Pairing of 10 active electrons in levels of a periodic 6×6 tight-binding lattice: quasi-spin bounds

The model keeps six levels at ε = 0, 1, 2, 3, 4, 5 (in model units), with room for Ω = 1, 4, 4, 4, 10, 4 time-reversed pairs. All 10 electrons are paired (seniority 0). With p_j pairs in level j, and S₊ = Σ S_j₊ creating a pair in any state,
H = 2 p₂ + 4 p₃ + 6 p₄ + 8 p₅ + 10 p₆ − G S₊S₋, G = 1.
Bound the lowest energy E in this sector.

Bounds are rounded outwards (lower ones down, upper ones up), and the terms that go into them to the safe side. Gaps come from the printed numbers, unless stated otherwise.

The levels are quasi-spins 1/2, 2, 2, 2, 5, 2, with S_j₊S_j₋ = p_j(Ω_j − p_j + 1). The Fermi sea p = (1, 4, 0, 0, 0, 0) gives E ≤ 8 − 1·(1·1 + 4·1) = 3. The total quasi-spin is ≤ 27/2, so its Casimir gives S₊S₋ ≤ 5·23 = 115 and E ≥ 8 − 1·115 = −107. The state φ that attains 115 fills each level to 5/27, and has energy (5/27)·168 − 115 ≤ −83.8.

Pair vibrations (RPA). Close the lowest level, with one pair and energy 0. Let b = S_j₋/√Ω_j above and S_j₊/√Ω_j below. Then b†b is at most the number of excitations and [b, b†] ≤ 1, so Bogoliubov's sum of squares for true bosons, if stable, still bounds H from below. Give the bosons the coupling 0.11, and bound the other 0.89 of G by the Casimir. The modes solve
1/z + 4/(2 − z) + 4/(4 − z) + 4/(6 − z) + 10/(8 − z) + 4/(10 − z) = 1/0.11.
At z = 1.02 the left side is at most 0.981 + 4.082 + 1.343 + 0.804 + 1.433 + 0.446 < 1/0.11, so this chemical potential is stable, and the root below that is ≤ 0.32. Its shift from the closed level gives the zero-point energy, and the four extra pairs count at the chemical potential, so E ≥ 0 + 4·1.02 − (0.32 − 0) − 0.89·115 ≥ −98.6.

Schur complement. The state φ draws 5 of 27 places without replacement, so its energy variance is (5·22/26)·[1264/27 − (168/27)²] ≤ 34.27. Orthogonal to φ the quasi-spin is ≤ 25/2, so S₊S₋ ≤ 4·22 and H ≥ 8 − 1·88 = −80. With φ's energy rounded down, the lower root of (−83.89 − E)(−80 − E) = 34.27 gives E ≥ −88.12.

Two-level pieces. Write H as a sum of five pieces, each with one step of the spectrum and a share of G, so that E is at least the sum of their minima. With q pairs above level k, a piece is tridiagonal in q, for two quasi-spins that Perron–Frobenius makes maximal.
k | piece | quasi-spins | q | lowest ≥
1 | 2 q − 0.13 S₊S₋ | 1/2, 13 | 4 to 5 | −5.57
2 | 2 q − 0.23 S₊S₋ | 5/2, 11 | 0 to 5 | −18.78
3 | 2 q − 0.25 S₊S₋ | 9/2, 9 | 0 to 5 | −22.68
4 | 2 q − 0.25 S₊S₋ | 13/2, 7 | 0 to 5 | −24.19
5 | 2 q − 0.14 S₊S₋ | 23/2, 2 | 0 to 4 | −15.06
Piece 1 has diagonal (−4.09, −4.3) and off-diagonal −0.13·(√110). Shifted by 5.57, its pivots are 1.48, 0.014 > 0.
Piece 2 has diagonal (−1.15, −4.9, −7.73, −9.64, −10.63, −10.7) and off-diagonal −0.23·(√110, √336, √540, √608, √450). Shifted by 18.78, its pivots are 17.6, 13.5, 9.74, 6.21, 2.97, 0.059 > 0.
Piece 5 has diagonal (−13.3, −9.76, −5.66, −1, 4.22) and off-diagonal −0.14·(√380, √480, √378, √176). Shifted by 15.06, its pivots are 1.76, 1.07, 0.593, 1.56, 17 > 0.
Summing all five, E ≥ −86.28.

Barta. No off-diagonal element of H is positive, so E is at least the least local energy Hψ/ψ of any ψ > 0. With the amplitude Π x_j^p_j on each placement of the 5 pairs, Hψ/ψ = Σ 2ε_j p_j − G[5 + (Σ p_j/x_j)(Σ (Ω_j − p_j) x_j)]. For x = 1, 0.9182, 0.8442, 0.7819, 0.7283, 0.6813, the five lowest of the 192 fillings p and the highest are
(0, 0, 0, 0, 1, 4): 48 − 1·(5 + 7.24419·17.7319) ≥ −85.454
(0, 0, 4, 1, 0, 0): 22 − 1·(5 + 6.01715·17.0267) ≥ −85.453
(1, 0, 4, 0, 0, 0): 16 − 1·(5 + 5.73822·16.8086) ≥ −85.452
(0, 0, 1, 4, 0, 0): 28 − 1·(5 + 6.3003·17.2136) ≥ −85.451
(0, 0, 0, 4, 1, 0): 32 − 1·(5 + 6.48881·17.3295) ≥ −85.448
(1, 1, 0, 0, 0, 3): 32 − 1·(5 + 6.49244·17.2233) ≥ −84.822
So E ≥ −85.454.

The projected BCS state (S₁₊ + 0.92 S₂₊ + 0.85 S₃₊ + 0.79 S₄₊ + 0.73 S₅₊ + 0.68 S₆₊)⁵|0⟩/5! has a squared norm of about 7715, the t⁵ coefficient of (1 + t) (1 + 0.8464 t)⁴ (1 + 0.7225 t)⁴ (1 + 0.6241 t)⁴ (1 + 0.5329 t)¹⁰ (1 + 0.4624 t)⁴. It has ⟨p⟩ ≈ 0.272, 0.954, 0.839, 0.742, 1.62, 0.573 and, from unrounded values, Σ 2ε_j⟨p_j⟩ ≤ 28.4093 and ⟨S₊S₋⟩ ≥ 113.6101, so E ≤ 28.4093 − 1·113.6101 ≤ −85.200. Barta's least and greatest local energies Hψ/ψ for a converged ψ > 0 (192 components, 30 ms) give −85.202 ≤ E ≤ −85.201, with ⟨p⟩ ≈ 0.272, 0.953, 0.837, 0.736, 1.63, 0.577. That upper bound is a gain of 88.201 on the sea, of which this projected state misses 0.0011%.

The column G = 1 gives the gap from each lower bound above to −85.201, as a share of that gain. The other two use their own gains, and retuned, unrounded bounds.
method | G = 0.25 | G = 1 | G = 4 | time
Casimir | 176% | 25% | 5.5% | <1 ms
bosons | 68% | 15% | 3.4% | 0.2 s
Schur | 127% | 3.3% | 0.020% | <1 ms
two-level pieces | 27% | 1.2% | 0.061% | 0.1 s
Barta | 11% | 0.29% | 0.013% | 60 ms